Contact forces on a line: energy bounds for AABBC with masses 2 : 1 : 6

Particles on a continuous line, at zero total momentum, have H = Σpᵢ²/2mᵢ − Σgᵢⱼ δ(xᵢ − xⱼ), with ħ = 1, masses m_A = 2, m_B = 1 and m_C = 6, and couplings g_AA = 0, g_AB = 3, g_AC = 3, g_BB = 3 and g_BC = −1. Like particles are bosons. Bound the bottom E of the spectrum of AABBC, and test its stability.

Bounds given as decimals are rounded outwards (lower ones down, upper ones up), and decimal values of ε down. Percentages come from the printed numbers.

Pairs. If the kinetic energy is shared out as Σaᵢⱼpᵢⱼ², with pᵢⱼ conjugate to xᵢ − xⱼ, each attractive pair contributes at least −g²/4a. With μ the reduced mass, the naive a = 1/(8μ) drops the pairs' overall motion, and Hall and Post's a = (mᵢ + mⱼ)/(2μΣm) does not. Their optimized version also mixes spectators' momenta into each pᵢⱼ (particles are numbered alphabetically). Percentages are gaps to the best upper bound, relative to its size.
The attractive pairs AB, AC and BB get a = (3/16, 1/12, 1/4) and E ≥ 4 × (−12) + 2 × (−27) − 9 = −111 (216%), or a = (3/16, 2/9, 1/6) and E ≥ 4 × (−12) + 2 × (−81/8) − 27/2 = −327/4 (133%). With p₁₃ = (p₁ − p₃)/2 + (25/199)p₂ + (27/199)p₄ + (44/199)p₅, p₁₅ = (p₁ − p₅)/2 − (51/196)p₂ − (13/196)(p₃ + p₄) and p₃₄ = (p₃ − p₄)/2, the shares can be a = (0.36446, 0.25507, 0.41057), rounded down, and E ≥ −47.82 (36%).

Orderings. Cut space into the orderings of the particles, and split each contact's g into shares y and y′ for the two orderings that meet there. In one ordering, give the particles numbers u that step up by y from left to right. Completing the squares |∂ᵢΨ + 2mᵢuᵢΨ|², with Σmu shifted to 0, absorbs those shares and leaves the energy ε = −2[Σmu² − (Σmu)²/Σm], so E ≥ min ε. One choice is y = g/2. Another is Barta's, 2mᵢuᵢ = −∂ᵢ ln ψ for ψ = exp(−Σκᵢⱼ|xᵢ − xⱼ|) with κ = μg, and then ε is ψ's local energy. Mirror images are counted together.
Here κ = 0 (AA), 2 (AB), 9/2 (AC), 3/2 (BB) and −6/7 (BC).
ordering | ε for y = g/2 | 2mu from ψ | its ε
AABBC | −273/8 | −17/2, −17/2, 47/14, 89/14, 51/7 | −66.40
AABCB | −19/3 | −17/2, −17/2, 47/14, 9, 65/14 | −59.29
AACBB | −371/24 | −17/2, −17/2, 75/7, 23/14, 65/14 | −57.82
ABABC | −57 | −17/2, −9/14, −9/2, 89/14, 51/7 | −47.97
ABACB | −1643/24 | −17/2, −9/14, −9/2, 9, 65/14 | −40.86
ABBAC | −1017/8 | −17/2, −9/14, 33/14, −1/2, 51/7 | −25.54
ABBCA | −851/24 | −17/2, −9/14, 33/14, −12/7, 17/2 | −39.36
ABCAB | −225/8 | −17/2, −9/14, 0, 9/2, 65/14 | −34.11
ABCBA | −9 | −17/2, −9/14, 0, 9/14, 17/2 | −36.54
ACABB | −537/8 | −17/2, 12/7, 1/2, 23/14, 65/14 | −30.50
ACBAB | −155/6 | −17/2, 12/7, −33/14, 9/2, 65/14 | −36.93
BAABC | −15 | −65/14, −9/2, −9/2, 89/14, 51/7 | −45.54
BAACB | −515/24 | −65/14, −9/2, −9/2, 9, 65/14 | −38.44
BABAC | −213/2 | −65/14, −9/2, 33/14, −1/2, 51/7 | −23.11
BACAB | −54 | −65/14, −9/2, 0, 9/2, 65/14 | −31.69
BBAAC | −369/8 | −65/14, −23/14, −1/2, −1/2, 51/7 | −16.68
Halving is limited by ABBAC, where u = (0, 3/2, 3, 9/2, 6) and E ≥ −2[1071/4 − (99/2)²/12] = −1017/8 (262%). Barta's choice is limited by AABBC, and gives E ≥ −66.40 (89%).

Best shares. Maximizing min ε, with y + y′ ≥ g at each contact, is a convex problem, whose solution is rounded here. The last column compares its multipliers with the orderings' probabilities in the best one-term trial state, each rounded so that they add up to 1.
ordering | y | ε | probability
AABBC | 0, 2.6, 1.5, −2.2 | −35.86 | 0.032 / 0.020
AABCB | 0, 3.13, −0.93, 1.2 | −35.92 | 0.043 / 0.036
AACBB | 0, 2.29, −0.07, 1.5 | −35.92 | 0.083 / 0.064
ABABC | 1.09, 0.4, 3.25, −2.29 | −36.11 | 0.041 / 0.032
ABACB | 1.4, −0.13, 1.56, 1.29 | −35.93 | 0.058 / 0.056
ABBAC | 1.2, 1.5, −0.25, 0.85 | −35.83 | 0.041 / 0.049
ABBCA | 1.61, 1.5, −1.19, 2.15 | −35.97 | 0.055 / 0.053
ABCAB | 1.79, 0.16, 1.44, 1.08 | −35.96 | 0.075 / 0.076
ABCBA | 1.92, 0.19, 0.19, 1.92 | −35.77 | 0.021 / 0.023
ACABB | 1.82, 0.71, 0.73, 1.5 | −35.93 | 0.107 / 0.114
ACBAB | 2, −1.16, 2.27, 1.39 | −36.09 | 0.089 / 0.086
BAABC | 1.91, 0, 3.41, −2.14 | −36.05 | 0.059 / 0.052
BAACB | 1.6, 0, 1.77, 1.14 | −35.94 | 0.094 / 0.091
BABAC | 1.8, 1.61, −0.41, 1 | −35.93 | 0.063 / 0.080
BACAB | 1.21, 1.23, 1.23, 1.21 | −35.92 | 0.063 / 0.062
BBAAC | 1.5, 1.39, 0, 1.18 | −35.98 | 0.076 / 0.106
So E ≥ −36.11, and with six decimals in y, E ≥ −35.96 (2.4%, 0.1 s).

Upper bounds. The state exp(−Σ c × gap between neighbours) is continuous if each rate c depends only on the two groups that the gap separates, and an ordering then has weight Π1/c, as does its mirror image.
Barta's ψ has c = 17/2 (A|ABBC), 65/14 (B|AABC), 51/7 (C|AABB), 17 (AA|BBC), 64/7 (AB|ABC), 95/14 (AC|ABB), 44/7 (BB|AAC) and 191/14 (BC|AAB), and the weighted mean of its unrounded ε gives E ≤ −33.73. Rates (8.2, 5, 8.8, 15, 9.6, 8.4, 7.3, 13) give −34.75, and a sum of six such terms gives −35.13 (12 s).

Result. The same method bounds the fragments, whose energies are the break-up thresholds. For the whole cluster, −35.96 ≤ E ≤ −35.13. The thresholds obey E(AABB) ≥ −21.77, E(AABC) ≥ −21.46, E(ABB) + E(AC) ≥ −17.76 and E(ABBC) ≥ −15.99, and the rest are no lower than the last, so AABBC is stable by at least 13.